Which occupied and virtual blocks of T1 and T2 matter: two S–S σ bonds and two lone pairs of the anion [S-]SS

The anion HS₃⁻ (SMILES [S-]SS, with its heavy atoms numbered from the left). Bond lengths in Å: S1–S2 1.98; S2–S3 2.16. We keep 8 electrons in 8 localized RHF/cc-pVDZ orbitals, and freeze the other 42. Filled in the mean field: 1 = σ(S1–S2), 2 = σ(S2–S3), 3 = p(S2), 4 = p(S1). Empty: 5 = σ*(S2–S3), 6 = σ*(S1–S2), 7 = outer hybrid(S2), 8 = outer hybrid(S1) − d(S2). Outer orbitals lie beyond the valence shells.

H = Σ h_pq E_pq + ½ Σ (pq|rs)(E_pq E_rs − δ_qr E_ps), where E_pq = a_p†a_q + b_p†b_q, and a and b annihilate up and down electrons. Our bounds are for this finite model, defined by these rounded integrals, with h_pq = h_qp, (pq|rs) = (qp|rs) = (rs|pq) and all others zero. Repulsion integrals under 15 were replaced by their mean field. All energies are in millihartree.
h11 = −3200, h22 = −2691, h33 = −2583, h44 = −2188, h55 = −2178, h66 = −2264, h77 = −1772, h88 = −1900, h12 = −81, h13 = −1, h14 = −6, h15 = −36, h16 = 180, h18 = −161, h23 = −2, h24 = 146, h25 = −361, h26 = 72, h28 = −62, h34 = 1, h37 = 433, h45 = 86, h48 = −91, h56 = 42, h57 = 1, h58 = 42, h67 = −1, h68 = −25
(11|11) = 584, (11|22) = 308, (11|33) = 390, (11|44) = 371, (11|55) = 330, (11|66) = 455, (11|77) = 395, (11|88) = 414, (22|22) = 522, (22|33) = 349, (22|44) = 210, (22|55) = 412, (22|66) = 275, (22|77) = 336, (22|88) = 343, (33|33) = 468, (33|44) = 243, (33|55) = 353, (33|66) = 336, (33|77) = 430, (33|88) = 431, (44|44) = 427, (44|55) = 236, (44|66) = 361, (44|77) = 240, (44|88) = 273, (55|55) = 384, (55|66) = 297, (55|77) = 339, (55|88) = 345, (66|66) = 417, (66|77) = 333, (66|88) = 352, (77|77) = 427, (77|88) = 397, (88|88) = 427
(13|13) = 28, (14|14) = 26, (16|16) = 99, (17|17) = 30, (18|18) = 41, (23|23) = 18, (25|25) = 98, (28|28) = 20, (35|35) = 17, (36|36) = 16, (37|37) = 77, (38|38) = 80, (45|45) = 28, (46|46) = 19, (56|56) = 15, (57|57) = 16, (58|58) = 18, (67|67) = 26, (68|68) = 20
(11|16) = −21, (11|18) = 84, (11|24) = −28, (11|25) = 79, (11|26) = −20, (11|37) = −99, (11|48) = 26, (11|58) = −16, (11|68) = −17, (22|12) = 22, (22|15) = 18, (22|16) = −63, (22|25) = −15, (22|28) = 47, (22|37) = −59, (22|45) = −48, (22|58) = 24, (22|68) = 16, (33|16) = −83, (33|24) = −20, (33|25) = 84, (33|37) = −78, (33|45) = −32, (33|48) = 19, (33|68) = 20, (44|16) = 65, (44|18) = 25, (44|25) = 33, (44|26) = −16, (44|37) = −31, (44|45) = 53, (44|58) = −16, (44|68) = −21, (55|16) = −59, (55|18) = 18, (55|25) = 20, (55|28) = 25, (55|37) = −59, (55|45) = −37, (66|18) = 44, (66|24) = −18, (66|25) = 63, (66|26) = −15, (66|37) = −67, (66|45) = 16, (77|16) = −85, (77|18) = 20, (77|24) = −20, (77|25) = 80, (77|37) = −84, (77|45) = −30, (77|48) = 17, (88|16) = −62, (88|18) = 27, (88|24) = −19, (88|25) = 75, (88|37) = −72, (88|45) = −22, (88|48) = 19
(13|17) = −24, (13|36) = −18, (13|38) = −28, (13|67) = 22, (14|46) = 15, (16|25) = −27, (16|37) = 34, (16|45) = 37, (17|36) = 17, (17|38) = 25, (17|67) = −27, (23|35) = 15, (23|38) = −15, (24|25) = −23, (25|37) = −31, (36|38) = 19, (36|67) = −15, (38|57) = 20, (38|67) = −28

We want the energy E of the lowest singlet to within 2, using only some blocks of the three-index conditions. A block takes each factor from one class of the mean field's orbitals: occupied (o), {1,2,3,4}; virtual (v), {5,6,7,8}. The variational 2-RDM (two-electron reduced density matrix) lower bound, or bootstrap, is a semidefinite program. Its unknowns are the one- and two-body moments (expectation values), and it minimizes ⟨H⟩ under conditions that the true state meets. The moments that it finds, the minimizer, need not be those of any state. They can be taken real, and averaged over spin rotations. We start with the sum rules ⟨N⟩ = 8, ⟨E_pq N⟩ = 8⟨E_pq⟩ and ⟨S²⟩ = 0, and with ⟨O†O⟩ ≥ 0 for every O that removes two electrons (the P condition), adds two (Q) or moves one (G). At each step we try further conditions, shortlist them, and from that list keep the cheapest that meets the target, or else the cheapest that gains at least half as much as the best. A new block can be a matrix of its own, or share one with other blocks, which adds the entries between them. If it joins the last matrix that we kept, we count only the rise in cost.

For orbital 1, say, α1 = a1†a1, β1 = b1†b1, α1′ = 1 − α1, n1 = E11, m1 = 2 − n1, S1 is its spin, and z1 and d1 project on zero and double occupation. A configuration lists the number of electrons in each orbital. The upper bound comes from a truncated configuration-interaction (CI) trial state, here CISD (up to two electrons moved from 22220000), at −12022.47. Its main configurations, with their weights rounded down, are 22220000 96.7%, 20222000 0.74%, 12211100 0.52%, 02220200 0.40%, 22211000 0.27%, 22020002 0.26%. We build several such states with the help of full CI, which is affordable here, and pick one with a small error. Full CI also guides the search, by showing how much is left to gain. Numbers are computed in floating point unless they are called proved. Proved bounds are rounded outwards. Unproved energies and gains can be off by 1 in their last digit, as we round them so that they add up. Working uses the printed numbers, an expectation value given without working uses the unrounded moments, and a 0 may be a small number rounded.

Step 1. P, Q and G give −12029.91, which leaves a gap of 7.44. We show a few of the moments, rounded, in units of 10⁻⁵. We mostly pick ones that differ a lot from the trial state's, or that a test below depends on.
moment | meaning | trial state | minimizer
m4 | holes in p(S1) | 1210 | 2397
z1 | σ(S1–S2) empty | 449 | 642
m1n6 | holes in σ(S1–S2) times electrons in σ*(S1–S2) | 2395 | 3297
m1n7 | holes in σ(S1–S2) times electrons in outer hybrid(S2) | 235 | 1328
m3n5 | holes in p(S2) times electrons in σ*(S2–S3) | 346 | 2442
S1·S6 | spin correlation of σ(S1–S2) and σ*(S1–S2) | −504 | −687
E61E54 | electrons from σ(S1–S2) to σ*(S1–S2) and from p(S1) to σ*(S2–S3) | −14189 | −17943
Against the trial state, the minimizer changes the terms of H that move no electrons by +12.9. Among the others, it saves most on moving two electrons from σ(S1–S2) and p(S1) to σ*(S2–S3) and σ*(S1–S2) (−2.8), then two electrons from σ(S1–S2) and p(S2) to σ*(S1–S2) and outer hybrid(S2) (−2.0), then a pair from σ(S2–S3) to σ*(S2–S3) (−1.4).
With K = n5 + n6 + n7 + n8 electrons excited, ⟨K(K − 1)⟩/⟨K⟩ would be 1 for double excitations alone. It is 0.95 in the trial state and 2.46 in the minimizer, whose excitations come in larger bunches.

To find the numbered tests, we scan thousands of simple three-index inequalities at the minimizer, and pick a few that it breaks, favouring short ones with a large estimated gain.

Erdahl's T1 condition is ⟨O†O + OO†⟩ ≥ 0 for any sum O of products of three annihilators. The three-body terms cancel.
(1) This tests a diagonal element of T1 on σ(S1–S2), σ*(S1–S2) and outer hybrid(S2), with u = a1a6a7, writing (u,v) for ⟨u†v + vu†⟩.
(u,u) = ⟨α1α6α7 + α1′α6′α7′⟩ = ⟨α1′ − α1′α6 − α1′α7 + α6α7⟩ = 1076 − 1053 − 343 + 208 = −112, which is impossible. The trial state gives 33.

T2 is like T1, but for products of a creator followed by two annihilators.
(2) This tests the amplitude for moving two electrons from p(S2) and σ*(S1–S2) to σ(S1–S2) and outer hybrid(S2) with the T2 operators u = b1†a1a6, v = b3†a1a7 and w = b7†a6a7.
(u,u) = ⟨α1β1′α6 + α1′β1α6′⟩ = ⟨α1′ − α1′β1′ − α1′α6 + β1′α6⟩ = 1076 − 642 − 1053 + 595 = −24, which is already impossible
(v,v) = ⟨α1β3′α7 + α1′β3α7′⟩ = ⟨α1′ − α1′β3′ − α1′α7 + β3′α7⟩ = 1076 − 353 − 343 + 392 = 772
(w,w) = ⟨α6α7β7′ + α6′α7′β7⟩ = ⟨β7 + α6α7 − α6β7 − α7β7⟩ = 540 + 208 − 292 − 344 = 112
(u,v) = ⟨−a7†b1†b3a6⟩ = 250
(u,w) = ⟨a1†b7†b1a7⟩ = 21
(v,w) = ⟨−a1†b7†b3a6⟩ = −68
For O = 3u − v − w, (O,O) = 9(−24) + 772 + 112 − 6(250) − 6(21) + 2(−68) = −1094, which is impossible. The trial state gives 536.

A condition's cost is its number of Lagrange multipliers: one for an equation or inequality, and r(r + 1)/2 for each spin block with r rows, which makes 6304 for P, Q and G. Its least eigenvalue is that of its matrix at the current minimizer, in the moments' units, with a row for each distinct product of operators. Its gain is the rise in the bound when we add it and solve again.
condition | cost | least eigenvalue | gain
T1 on ooo | 220 | 97283 | 0.00
T1 on oov | 2380 | −187 | 0.43
T1 on ovv | 2380 | −259 | 0.55
T1 on vvv | 220 | 97105 | 0.00
T2 on o†oo | 2380 | −107 | 0.01
T2 on o†ov | 10336 | −246 | 0.61
T2 on o†vv | 2380 | 96937 | 0.00
T2 on v†oo | 2380 | 96952 | 0.00
T2 on v†ov | 10336 | −238 | 0.90
T2 on v†vv | 2380 | −139 | 0.20
We keep T1 on ovv, and the gap falls to 6.89.

Step 2. The unit is now 10⁻⁴.
moment | meaning | trial state | minimizer
m4 | holes in p(S1) | 121 | 235
m1m2 | holes in σ(S1–S2) times holes in σ(S2–S3) | 9 | 133
m2n6 | holes in σ(S2–S3) times electrons in σ*(S1–S2) | 9 | 158
m3m4 | holes in p(S2) times holes in p(S1) | 0 | 216
E61E54 | electrons from σ(S1–S2) to σ*(S1–S2) and from p(S1) to σ*(S2–S3) | −1419 | −1752
⟨K(K − 1)⟩/⟨K⟩ is 2.33, against 0.95 in the trial state.

(3) This tests the amplitude for moving two electrons from σ(S1–S2) and p(S1) to σ*(S2–S3) and σ*(S1–S2) with the T1 operators u = a2a5a6, v = a4a5a6 and w = a1a2a4.
(u,u) = ⟨α2α5α6 + α2′α5′α6′⟩ = ⟨α2′ − α2′α5 − α2′α6 + α5α6⟩ = 109 − 108 − 47 + 58 = 12
(v,v) = ⟨α4α5α6 + α4′α5′α6′⟩ = ⟨α4′ − α4′α5 − α4′α6 + α5α6⟩ = 118 − 113 − 55 + 58 = 8
(w,w) = ⟨α1α2α4 + α1′α2′α4′⟩ = ⟨1 − α1′ − α2′ − α4′ + α1′α2′ + α1′α4′ + α2′α4′⟩ = 10000 − 107 − 109 − 118 + 38 + 27 + 25 = 9756
(u,v) = ⟨−a4†a2 + a4†a2α5 + a4†a2α6⟩ = −(−15) + (−13) + (−8) = −6
(u,w) = ⟨−a5†a6†a4a1⟩ = −446
(v,w) = ⟨a5†a6†a2a1⟩ = −180
For O = 18u + 12v + w, (O,O) = 324(12) + 144(8) + 9756 + 432(−6) + 36(−446) + 24(−180) = −8172, which is impossible. The trial state gives 617.

(4) This tests the amplitude for moving two electrons from σ(S1–S2) and p(S1) to σ*(S2–S3) and σ*(S1–S2) with the T2 operators u = a1†a2a5, v = a1†a4a5 and w = a6†a2a4.
(u,u) = ⟨α1′α2α5 + α1α2′α5′⟩ = ⟨α2′ − α1′α2′ + α1′α5 − α2′α5⟩ = 109 − 38 + 37 − 108 = 0
(v,v) = ⟨α1′α4α5 + α1α4′α5′⟩ = ⟨α4′ − α1′α4′ + α1′α5 − α4′α5⟩ = 118 − 27 + 37 − 113 = 15
(w,w) = ⟨α2α4α6′ + α2′α4′α6⟩ = ⟨1 − α2′ − α4′ − α6 + α2′α4′ + α2′α6 + α4′α6⟩ = 10000 − 109 − 118 − 136 + 25 + 47 + 55 = 9764
(u,v) = ⟨−a4†a2 + a4†a2α1′ + a4†a2α5⟩ = −(−15) + (−3) + (−13) = −1
(u,w) = ⟨a5†a6†a4a1⟩ = 446
(v,w) = ⟨−a5†a6†a2a1⟩ = 180
For O = 18u + 5v − w, (O,O) = 324(0) + 25(15) + 9764 + 180(−1) − 36(446) − 10(180) = −7897, which is impossible. The trial state gives 1599.

From here on we list a block on its own only if its least eigenvalue is negative, and among the six lowest for single blocks. We try only a few shared matrices: up to five that add a block to the last matrix that we kept and, from step 3, up to two that pair new blocks of the other type, T1 or T2. Where there are more to choose from, we compare their least eigenvalues, and favour low ones. We solve with 12 conditions, and list 8.
condition | cost | least eigenvalue | gain
T1 on oov | 2380 | −18 | 0.32
T2 on o†oo | 2380 | −13 | 0.02
T2 on o†ov | 10336 | −18 | 0.35
T2 on v†ov | 10336 | −20 | 0.60
T2 on v†vv | 2380 | −9.4 | 0.11
T1 on ovv and ooo in one matrix | 1596 | −41 | 1.11
T1 on ovv and oov in one matrix | 7052 | −24 | 1.31
T1 on ovv and vvv in one matrix | 1596 | −5.7 | 0.15
We keep T1 on ovv and ooo in one matrix, and the gap falls to 5.78.

Step 3.
moment | meaning | trial state | minimizer
d8 | orbital 8 doubly occupied | 30 | 45
m4 | holes in p(S1) | 121 | 233
m3m4 | holes in p(S2) times holes in p(S1) | 0 | 211
m4n6 | holes in p(S1) times electrons in σ*(S1–S2) | 80 | 206
E61E54 | electrons from σ(S1–S2) to σ*(S1–S2) and from p(S1) to σ*(S2–S3) | −1419 | −1700
⟨K(K − 1)⟩/⟨K⟩ is 1.98, against 0.95 in the trial state.

(5) This tests the amplitude for moving an electron from p(S1) to orbital 8 with the T2 operators u = b8†a6a8, v = b3†a3a8 and w = b8†a4a6.
(u,u) = ⟨α6α8β8′ + α6′α8′β8⟩ = ⟨β8 + α6α8 − α6β8 − α8β8⟩ = 49 + 20 − 25 − 45 = −1, which is already impossible
(v,v) = ⟨α3β3′α8 + α3′β3α8′⟩ = ⟨α3′ − α3′β3′ − α3′α8 + β3′α8⟩ = 108 − 83 − 48 + 44 = 21
(w,w) = ⟨α4α6β8′ + α4′α6′β8⟩ = ⟨α6 − α4′α6 + α4′β8 − α6β8⟩ = 136 − 52 + 23 − 25 = 82
(u,v) = ⟨−a3†b8†b3a6⟩ = −6
(u,w) = ⟨−a8†a4α6 + a8†a4β8⟩ = −19 + 1 = −18
(v,w) = 0
For O = 7u + 2v + w, (O,O) = 49(−1) + 4(21) + 82 + 28(−6) + 14(−18) + 4(0) = −303, which is impossible. The trial state gives 255.

(6) This tests the amplitude for moving two electrons from σ(S1–S2) and p(S1) to σ*(S2–S3) and σ*(S1–S2) with the T1 operators u = a1a4a6, v = a1a4a8 and w = a5a6a8.
(u,u) = ⟨α1α4α6 + α1′α4′α6′⟩ = ⟨α6 + α1′α4′ − α1′α6 − α4′α6⟩ = 136 + 23 − 102 − 52 = 5
(v,v) = ⟨α1α4α8 + α1′α4′α8′⟩ = ⟨α8 + α1′α4′ − α1′α8 − α4′α8⟩ = 49 + 23 − 16 − 23 = 33
(w,w) = ⟨α5α6α8 + α5′α6′α8′⟩ = ⟨1 − α5 − α6 − α8 + α5α6 + α5α8 + α6α8⟩ = 10000 − 200 − 136 − 49 + 47 + 23 + 20 = 9705
(u,v) = ⟨a8†a6 − a8†a6α1′ − a8†a6α4′⟩ = 18 − 0 − 0 = 18
(u,w) = ⟨−a5†a8†a4a1⟩ = −21
(v,w) = ⟨a5†a6†a4a1⟩ = 431
For O = 20u − 16v + w, (O,O) = 400(5) + 256(33) + 9705 − 640(18) + 40(−21) − 32(431) = −5999, which is impossible. The trial state gives 3855.

We solve with 12 conditions, and list 9.
condition | cost | least eigenvalue | gain
T1 on oov | 2380 | −16 | 0.26
T2 on o†oo | 2380 | −4.5 | 0.01
T2 on o†ov | 10336 | −12 | 0.10
T2 on v†ov | 10336 | −13 | 0.39
T2 on v†vv | 2380 | −8.2 | 0.08
T1 on ovv, ooo and oov in one matrix | 8428 | −22 | 1.15
T1 on ovv, ooo and vvv in one matrix | 2012 | −9.6 | 0.33
T2 on o†ov and v†oo in one matrix | 22444 | −28 | 0.46
T2 on o†vv and v†ov in one matrix | 22444 | −23 | 1.12
We keep T1 on ovv, ooo and oov in one matrix, and the gap falls to 4.63.

Step 4.
moment | meaning | trial state | minimizer
d5 | σ*(S2–S3) doubly occupied | 95 | 123
m4 | holes in p(S1) | 121 | 206
m3m4 | holes in p(S2) times holes in p(S1) | 0 | 120
S4·S5 | spin correlation of p(S1) and σ*(S2–S3) | −61 | −85
E61E54 | electrons from σ(S1–S2) to σ*(S1–S2) and from p(S1) to σ*(S2–S3) | −1419 | −1634
Against the trial state, the minimizer changes the terms of H that move no electrons by +8.8. Among the others, it saves most on moving two electrons from σ(S1–S2) and p(S1) to σ*(S2–S3) and σ*(S1–S2) (−1.6), then two electrons from σ(S1–S2) and p(S2) to σ*(S1–S2) and outer hybrid(S2) (−1.2), then a pair from σ(S2–S3) to σ*(S2–S3) (−1.1).
⟨K(K − 1)⟩/⟨K⟩ is 1.71, against 0.95 in the trial state.

(7) This tests the spins and occupations of σ(S2–S3), p(S1) and σ*(S2–S3) with the T2 operators u = b5†a4a5 and v = b2†a2a4.
(u,u) = ⟨α4α5β5′ + α4′α5′β5⟩ = ⟨α5 − α4′α5 + α4′β5 − α5β5⟩ = 183 − 88 + 32 − 123 = 4
(v,v) = ⟨α2β2′α4 + α2′β2α4′⟩ = ⟨β2′ − α2′β2′ + α2′α4′ − β2′α4′⟩ = 101 − 87 + 10 − 9 = 15
(u,v) = ⟨a2†b5†b2a5⟩ = 11
For O = 3u − 2v, (O,O) = 9(4) + 4(15) − 12(11) = −36, which is impossible. The trial state gives 20.2.

We solve with 10 conditions, and list 6.
condition | cost | least eigenvalue | gain
T2 on o†ov | 10336 | −3.6 | 0.03
T2 on v†ov | 10336 | −7.4 | 0.15
T2 on v†vv | 2380 | −2.5 | 0.01
T1 on ovv, ooo, oov and vvv in one matrix | 3388 | −15 | 0.64
T2 on o†vv and v†ov in one matrix | 22444 | −15 | 0.71
T2 on o†oo and v†ov in one matrix | 22444 | −9.0 | 0.42
We keep T1 on ovv, ooo, oov and vvv in one matrix, and the gap falls to 3.99.

Step 5.
moment | meaning | trial state | minimizer
d5 | σ*(S2–S3) doubly occupied | 95 | 120
m4 | holes in p(S1) | 121 | 197
m3n6 | holes in p(S2) times electrons in σ*(S1–S2) | 42 | 165
S4·S5 | spin correlation of p(S1) and σ*(S2–S3) | −61 | −85
E61E54 | electrons from σ(S1–S2) to σ*(S1–S2) and from p(S1) to σ*(S2–S3) | −1419 | −1605
⟨K(K − 1)⟩/⟨K⟩ is 1.70, against 0.95 in the trial state.

(8) This tests the spins and occupations of σ(S2–S3), p(S1) and σ*(S2–S3) with the T2 operators u = b5†a4a5, v = b2†a2a4 and w = b4†a4a5.
(u,u) = ⟨α4α5β5′ + α4′α5′β5⟩ = ⟨α5 − α4′α5 + α4′β5 − α5β5⟩ = 181 − 84 + 28 − 120 = 5
(v,v) = ⟨α2β2′α4 + α2′β2α4′⟩ = ⟨β2′ − α2′β2′ + α2′α4′ − β2′α4′⟩ = 100 − 87 + 11 − 10 = 14
(w,w) = ⟨α4β4′α5 + α4′β4α5′⟩ = ⟨α4′ − α4′β4′ − α4′α5 + β4′α5⟩ = 98 − 32 − 84 + 28 = 10
(u,v) = ⟨a2†b5†b2a5⟩ = 11
(u,w) = ⟨b5†b4α4′ − b5†b4α5⟩ = 29 − 24 = 5
(v,w) = ⟨a5†b2†b4a2⟩ = 3
For O = 3u − 2v − w, (O,O) = 9(5) + 4(14) + 10 − 12(11) − 6(5) + 4(3) = −39, which is impossible. The trial state gives 21.

We solve with 8 conditions, and list 5.
condition | cost | least eigenvalue | gain
T2 on o†ov | 10336 | −6.0 | 0.03
T2 on v†ov | 10336 | −7.0 | 0.13
T2 on v†vv | 2380 | −1.1 | 0.00
T2 on o†vv and v†ov in one matrix | 22444 | −12 | 0.48
T2 on o†ov and v†vv in one matrix | 22444 | −8.5 | 0.28
We keep T2 on o†vv and v†ov in one matrix, and the gap falls to 3.51.

Step 6. The unit is now 10⁻⁵.
moment | meaning | trial state | minimizer
d5 | σ*(S2–S3) doubly occupied | 950 | 1205
m4 | holes in p(S1) | 1210 | 1969
m3n6 | holes in p(S2) times electrons in σ*(S1–S2) | 425 | 1457
S4·S5 | spin correlation of p(S1) and σ*(S2–S3) | −605 | −826
E61E54 | electrons from σ(S1–S2) to σ*(S1–S2) and from p(S1) to σ*(S2–S3) | −14189 | −15834
⟨K(K − 1)⟩/⟨K⟩ is 1.52, against 0.95 in the trial state.

(9) This tests the spins and occupations of σ(S2–S3), p(S1) and σ*(S2–S3) with the T2 operators u = b5†a4a5, v = b2†a2a4 and w = b5†a2a6.
(u,u) = ⟨α4α5β5′ + α4′α5′β5⟩ = ⟨α5 − α4′α5 + α4′β5 − α5β5⟩ = 1796 − 841 + 291 − 1205 = 41
(v,v) = ⟨α2β2′α4 + α2′β2α4′⟩ = ⟨β2′ − α2′β2′ + α2′α4′ − β2′α4′⟩ = 989 − 849 + 92 − 90 = 142
(w,w) = ⟨α2β5′α6 + α2′β5α6′⟩ = ⟨α6 + α2′β5 − α2′α6 − β5α6⟩ = 1284 + 869 − 182 − 378 = 1593
(u,v) = ⟨a2†b5†b2a5⟩ = 111
(u,w) = ⟨a2†a6†a5a4⟩ = 35
(v,w) = ⟨−a6†b2†b5a4⟩ = −93
For O = 10u − 7v − w, (O,O) = 100(41) + 49(142) + 1593 − 140(111) − 20(35) + 14(−93) = −4891, which is impossible. The trial state gives 2283.

We solve with 8 conditions, and list 5.
condition | cost | least eigenvalue | gain
T2 on o†ov | 10336 | −51 | 0.03
T2 on o†vv, v†ov and o†oo in one matrix | 16780 | −95 | 0.67
T2 on o†vv, v†ov and o†ov in one matrix | 40544 | −64 | 0.32
T2 on o†vv, v†ov and v†oo in one matrix | 16780 | −21 | 0.06
T2 on o†vv, v†ov and v†vv in one matrix | 16780 | −26 | 0.12
We keep T2 on o†vv, v†ov and o†oo in one matrix, and the gap falls to 2.84.

Step 7. The unit is now 10⁻⁴.
moment | meaning | trial state | minimizer
m4 | holes in p(S1) | 121 | 186
n5 | electrons in σ*(S2–S3) | 292 | 376
n6 | electrons in σ*(S1–S2) | 187 | 244
E61 | an electron from σ(S1–S2) to σ*(S1–S2) | 212 | 304
E61E54 | electrons from σ(S1–S2) to σ*(S1–S2) and from p(S1) to σ*(S2–S3) | −1419 | −1559
Against the trial state, the minimizer changes the terms of H that move no electrons by +7.68. Among the others, it saves most on moving an electron from σ(S1–S2) to σ*(S1–S2) (−1.05), then two electrons from σ(S1–S2) and p(S1) to σ*(S2–S3) and σ*(S1–S2) (−1.04), then a pair from σ(S2–S3) to σ*(S2–S3) (−0.89).
⟨K(K − 1)⟩/⟨K⟩ is 1.35, against 0.95 in the trial state.

We solve with 6 conditions, and list 3.
condition | cost | least eigenvalue | gain
T2 on o†vv, v†ov, o†oo and o†ov in one matrix | 50272 | −5.7 | 0.69
T2 on o†vv, v†ov, o†oo and v†oo in one matrix | 21452 | −1.2 | 0.07
T2 on o†vv, v†ov, o†oo and v†vv in one matrix | 21452 | −2.4 | 0.20
We keep T2 on o†vv, v†ov, o†oo and o†ov in one matrix, and the gap falls to 2.15.

We stop here, at our limit of seven steps.

T2′ extends T2 by letting each of its two squares add its own single annihilators, on any of the same orbitals, to O.
These seven additions cost 105288, and fall short of the target. Leaving out each matrix in turn would lose 0.09 and 1.84. For comparison, P, Q and G would leave 3.99 with all of T1 at a cost of 15792, or 1.34 with all of T2′ at a cost of 164856.

For the conditions that we kept, the Lagrange multipliers write H as a constant plus terms with nonnegative expectation values (a sum-of-squares certificate, too long to print). Rounding them and the trial state, checking in exact arithmetic and rounding the result outwards proves −12024.63 ≤ E ≤ −12022.47.
Evaluating the certificate in the trial state shows where the remaining gap is, rounded so as to add up: 0.14 in P, 0.15 in Q, 0.73 in G, 0.14 in T1 on ovv, ooo, oov and vvv in one matrix and 0.99 in T2 on o†vv, v†ov, o†oo and o†ov in one matrix. Full CI gives −12023.66, so 1.19 of the gap is the trial state's own error.